H₅⁴⁺ as an irregular planar cluster: a lower bound from the local energy of a combination of Slater functions

An electron moves around these fixed nuclei, with positions (x, y, z) in bohr:
  1: charge 1 at (−0.3, 1, 0)
  2: charge 1 at (−1.3, 0, 0)
  3: charge 1 at (−0.2, −1, 0)
  4: charge 1 at (0.8, −0.7, 0)
  5: charge 1 at (1.1, 0.7, 0)
E is the ground-state energy. In atomic units, without the constant repulsion between the nuclei, H = −∇²/2 + V, where V is the sum over the nuclei of −(charge)/(distance from the nucleus). Write Δ for ∇².
A variational calculation with many Gaussians gives E ≈ −3.3051 (computed). The task is to prove a lower bound without a basis set.

Terms that are alike share a coefficient, and are written as sums:
  Σ is over all the nuclei
  Σ_D is over nucleus 4
  Σ_K is over the pair (3, 4), 1.0 apart
  Σ_L is over the pair (1, 2), 1.4 apart
  Σ_M is over the pair (1, 5), 1.4 apart
  Σ_N is over the pair (4, 5), 1.4 apart
  Σ_O is over the pair (2, 3), 1.5 apart
  Σ_U is over the triple (1, 4, 5)
Inside a sum, a, b and d are the electron's distances from the first, second and third nucleus. So |∇a| = 1 and Δa = 2/a, and c = ∇a·∇b is the cosine of the angle between the directions to the two nuclei. Also r² = x² + y² + z².

For a positive function P, which may have cusps but no kink across a surface, the local energy of φ = P is
  W = Hφ/φ = V − ΔP/(2P).
For any state ψ, integration by parts gives ⟨ψ|H − W|ψ⟩ = ∫|∇ψ − ψ∇φ/φ|²/2 ≥ 0, so E ≥ inf W (Barta's inequality). If P is a linear combination of fixed functions, W ≥ a given bound is one linear constraint on the coefficients for each point, so the best bound comes from linear programs, and needs no integrals. Only a few constraints are active. Adding a multiple of f to P changes W at the rate ((V − W)f − Δf/2)/P. The sum of these rates, weighted by the active constraints' Lagrange multipliers, is the rate at which the best bound starts to change, so it gives the coefficient's sign. The exception is an f that outgrows P far away, as a negative coefficient would then make P negative. Limits are for ε → 0⁺. Where W diverges, the constraint is that its leading coefficient is not negative, and the rates are those of that coefficient. The rates use the printed coefficients. Multipliers and optimized values are only computed. The multipliers add up to 1, apart from those where W diverges, and negligible ones are left out. “Proved” means that P > 0 and W ≥ the bound were verified for all configurations by interval arithmetic on boxes, with 1/r as a coordinate far away, and with each pole bounded through its coefficient. Proved bounds are rounded down, and the gaps and their percentages come from the bounds and E as printed.

Far away, W tends to −k²/2 if P falls off as exp(−kr), so the bound can only approach E if k ≤ √(−2E) ≈ 2.57. Start with equal orbitals on all the nuclei, P = Σ(exp(−2.4a)). At a nucleus, W has a pole with coefficient 2.4/P minus the charge. For one nucleus of each kind:
  nucleus 1: P ≈ 1.082, coefficient 1.218
  nucleus 2: P ≈ 1.069, coefficient 1.245
  nucleus 3: P ≈ 1.124, coefficient 1.135
  nucleus 4: P ≈ 1.126, coefficient 1.131
  nucleus 5: P ≈ 1.073, coefficient 1.237
No pole is negative, and E ≥ −5.12 is proved, which leaves a gap of 1.8 to the computed E. W is lowest at (0, 0, 0), 1.0 from nuclei 1 and 3, which is constraint (1).

Each new term comes from a scan of simple ones, with exponents and constants sized from the variational calculation. Every candidate in turn is added, with all the coefficients roughly optimized, and is set aside if that fails or makes them very large. One of the rest is picked by how close its bound comes to the computed E, with a penalty for a long formula. The other candidates shown are sampled afterwards, favouring those that gain, but leaving out any that beat it or nearly tie. Pairs of the candidates shown are tried too, though some may be skipped. A pair is kept only if it looks clearly better than those tried that include the term picked and have no tiny coefficient. The search also tries dropping a term that it added earlier. These tries are reported only when they are adopted.

Round 1. About 220 candidates are tried for a term βf, including these:
  f = Σ_L((b² − a²) exp(−4b)), Δf = Σ_L((8a²/b − 24b − 16a² + 16ac + 16b²) exp(−4b)).
  f = Σ_N(ab exp(−2a − 2b)), Δf = Σ_N((2a/b + 2b/a − 8a − 8b + 2c + 8ab − 4ac − 4bc + 8abc) exp(−2a − 2b)).
  f = Σ_K(ab exp(−1.2a − 1.2b)), Δf = Σ_K((2a/b + 2b/a − 2.4a(2 + c) − 2.4b(2 + c) + 2c + 2.88ab(1 + c)) exp(−1.2a − 1.2b)). It outgrows P far away, so β ≥ 0.
  f = exp(−4√(3 + r²)), Δf = (16r²/(3 + r²) + 4r²/((3 + r²)√(3 + r²)) − 12/√(3 + r²)) exp(−4√(3 + r²)).
With all the coefficients optimized again:
  f | rate at (1) | best β | bound
  Σ_L((b² − a²) exp(−4b)) | 0.090 | no gain (meaning under about 1% of what is left to gain)
  Σ_N(ab exp(−2a − 2b)) | 0.062 | 13 | −4.95
  Σ_K(ab exp(−1.2a − 1.2b)) | 0.53 | 3.2 | −4.34
  exp(−4√(3 + r²)) | 0.012 | 200 | −4.19
Keep exp(−4√(3 + r²)), so that P = Σ(exp(−2.4a)) + β exp(−4√(3 + r²)).
With β = 200, E ≥ −4.2 is proved, which leaves a gap of 0.89.
At the optimum, the active constraints are:
  (1) (0, 0.1, 1.9), 2.1 from nucleus 1: multiplier 0.65
  (2) (0.82, 0.02, 0), 0.72 from nucleus 4: multiplier 0.35

Round 2. About 220 candidates are tried for a term γf, including these:
  f = Σ_N((a − b)² exp(−1.2a − 1.2b)), Δf = Σ_N((4(a − b)/a − 2.4(a − b)²/a − 4(a − b)/b − 2.4(a − b)²/b + 4(1 − c) + 2.88(1 + c)(a − b)²) exp(−1.2a − 1.2b)).
  f = Σ_D(a³ exp(−2.4a)), Δf = Σ_D((12a − 19.2a² + 5.76a³) exp(−2.4a)). It outgrows P far away, so γ ≥ 0.
  f = Σ_N(ab exp(−2a − 2b)).
  f = Σ_U((a + b + d) exp(−0.8a − 0.8b − 0.8d)). It outgrows P far away, so γ ≥ 0.
  f = Σ_N(ab exp(−3a − 3b)), Δf = Σ_N((2a/b + 2b/a − 6a(2 + c) − 6b(2 + c) + 2c + 18ab(1 + c)) exp(−3a − 3b)).
  f = Σ_M((b² − a²) exp(−4b)), Δf = Σ_M((8a²/b − 24b − 16a² + 16ac + 16b²) exp(−4b)).
With all the coefficients optimized again:
  f | rates at (1), (2) | weighted sum | best γ | bound
  Σ_N((a − b)² exp(−1.2a − 1.2b)) | −0.059, −1.3 | −0.49 | −0.33 | −4.16
  Σ_D(a³ exp(−2.4a)) | 3.7, −0.20 | 2.3 | 0.11 | −4.11
  Σ_N(ab exp(−2a − 2b)) | −0.017, 0.18 | 0.052 | 0.32 | −4.18
  Σ_U((a + b + d) exp(−0.8a − 0.8b − 0.8d)) | 1.5, 0.64 | 1.2 | 0.33 | −4.07
  Σ_N(ab exp(−3a − 3b)) | −0.0017, 0.077 | 0.026 | 0.89 | −4.18
  Σ_M((b² − a²) exp(−4b)) | 0.0068, 0.73 | 0.26 | 0.21 | −4.18
Keep Σ_U((a + b + d) exp(−0.8a − 0.8b − 0.8d)), so that P = Σ(exp(−2.4a)) + β exp(−4√(3 + r²)) + γ Σ_U((a + b + d) exp(−0.8a − 0.8b − 0.8d)).
With γ = 0.3 and β = 400, E ≥ −4.09 is proved, which leaves a gap of 0.78.
At the optimum, the active constraints are:
  (1) (0.28, −0.78, 0), 0.53 from nuclei 3 and 4: multiplier 0.42
  (2) (−0.9, −0.6, 0), 0.72 from nucleus 2: multiplier 0.42
  (3) (−0.8, −0.6, 1.6), 1.8 from nuclei 2 and 3: multiplier 0.16

Round 3. So far k = 2.4. Try other values in P = Σ(exp(−ka)) + β exp(−4√(3 + r²)) + γ Σ_U((a + b + d) exp(−ka/3 − kb/3 − kd/3)), with k/3 rounded up to two digits, optimizing the coefficients for each:
  k = 1.8: −4.027
  k = 2: −3.995
  k = 2.2: −4.001
  k = 2.4: −4.067
  k = 2.5: −4.161
Keep k = 2, so that P = Σ(exp(−2a)) + β exp(−4√(3 + r²)) + γ Σ_U((a + b + d) exp(−0.67a − 0.67b − 0.67d)).
With γ = −0.03 and β = 400, E ≥ −4 is proved, which leaves a gap of 0.69.

Round 4. About 220 candidates are tried for a term δf, including these:
  f = Σ_O((a² − b²) exp(−4a)), Δf = Σ_O((−24a + 8b²/a + 16a² − 16b² + 16bc) exp(−4a)).
  f = Σ_K(exp(−3a − 3b)), Δf = Σ_K((−6/a − 6/b + 18 + 18c) exp(−3a − 3b)).
  f = z² exp(−2√(1 + r²))/(1 + r²), Δf = (2/(1 + r²) − 14z²/((1 + r²)√(1 + r²)) − 14z²/(1 + r²)² + 4r²z²/(1 + r²)² + 10r²z²/((1 + r²)²√(1 + r²)) + 8r²z²/(1 + r²)³) exp(−2√(1 + r²)).
  f = Σ_L((a − b) exp(−2a)), Δf = Σ_L((2/a − 2/b − 8 + 4b/a + 4a − 4b + 4c) exp(−2a)).
  f = Σ_L(exp(−0.4a − 1.6b)), Δf = Σ_L((−0.8/a − 3.2/b + 0.16(17 + 8c)) exp(−0.4a − 1.6b)).
With all the coefficients optimized again:
  f | best δ | bound
  Σ_O((a² − b²) exp(−4a)) | no gain
  Σ_K(exp(−3a − 3b)) | 0.81 | −3.82
  z² exp(−2√(1 + r²))/(1 + r²) | −1.0 | −3.96
  Σ_L((a − b) exp(−2a)) | no gain
  Σ_L(exp(−0.4a − 1.6b)) | −0.29 | −3.98
Keep Σ_K(exp(−3a − 3b)), so that P = Σ(exp(−2a)) + β exp(−4√(3 + r²)) + γ Σ_U((a + b + d) exp(−0.67a − 0.67b − 0.67d)) + δ Σ_K(exp(−3a − 3b)).
With δ = 0.8, γ = 0.3 and β = 700, E ≥ −3.83 is proved, which leaves a gap of 0.52.
At the optimum, the active constraints are:
  (1) (−0.873, −0.644, 0), 0.76 from nucleus 3: multiplier 0.87
  (2) (0.32, −0.92, 0.34), 0.63 from nuclei 3 and 4: multiplier 0.13

Round 5. About 220 candidates are tried for a term ηf, including these:
  f = Σ_K(a exp(−2b)), Δf = Σ_K((2/a − 4a/b + 4a − 4c) exp(−2b)). It outgrows P far away, so η ≥ 0.
  f = y exp(−2√(3 + r²))/(3 + r²), Δf = (−10y/((3 + r²)√(3 + r²)) − 10y/(3 + r²)² + 4r²y/(3 + r²)² + 10r²y/((3 + r²)²√(3 + r²)) + 8r²y/(3 + r²)³) exp(−2√(3 + r²)).
  f = Σ_O(ab exp(−2a − 2b)), Δf = Σ_O((2a/b + 2b/a − 8a − 8b + 2c + 8ab − 4ac − 4bc + 8abc) exp(−2a − 2b)).
  f = exp(−4√(1 + r²)), Δf = (16r²/(1 + r²) + 4r²/((1 + r²)√(1 + r²)) − 12/√(1 + r²)) exp(−4√(1 + r²)).
  f = Σ_M(exp(−a − b)), Δf = Σ_M((−2/a − 2/b + 2 + 2c) exp(−a − b)).
With all the coefficients optimized again:
  f | rates at (1), (2) | weighted sum | best η | bound
  Σ_K(a exp(−2b)) | −0.020, −0.67 | −0.10 | no gain
  y exp(−2√(3 + r²))/(3 + r²) | −0.0061, −0.0058 | −0.0061 | −3.7 | −3.81
  Σ_O(ab exp(−2a − 2b)) | 0.11, 0.0024 | 0.096 | 1.7 | −3.80
  exp(−4√(1 + r²)) | −0.0050, −0.0054 | −0.0051 | −23 | −3.72
  Σ_M(exp(−a − b)) | −0.026, −0.036 | −0.027 | no gain
Keep exp(−4√(1 + r²)), so that P = Σ(exp(−2a)) + β exp(−4√(3 + r²)) + γ Σ_U((a + b + d) exp(−0.67a − 0.67b − 0.67d)) + δ Σ_K(exp(−3a − 3b)) + η exp(−4√(1 + r²)).
With η = −22, δ = 1, γ = 0.3 and β = 1000, E ≥ −3.73 is proved, which leaves a gap of 0.42.

So far, P = Σ(exp(−2a)) + 1000 exp(−4√(3 + r²)) + 0.3 Σ_U((a + b + d) exp(−0.67a − 0.67b − 0.67d)) + Σ_K(exp(−3a − 3b)) − 22 exp(−4√(1 + r²))
gives E ≥ −3.73. The gap is 13% of the binding energy, −E.

The search went further. Those steps are left out, as each gained little or was not proved, but they did lead to a better bound. The best one proved is E ≥ −3.68, which leaves a gap of 0.37, and comes from
  P = Σ(exp(−2a)) + 1200 exp(−4√(3 + r²)) + 0.6 Σ_U((a + b + d) exp(−0.67a − 0.67b − 0.67d)) + Σ_K(exp(−3a − 3b)) − 34 exp(−4√(1 + r²)) − 30z² exp(−4√(1 + r²)).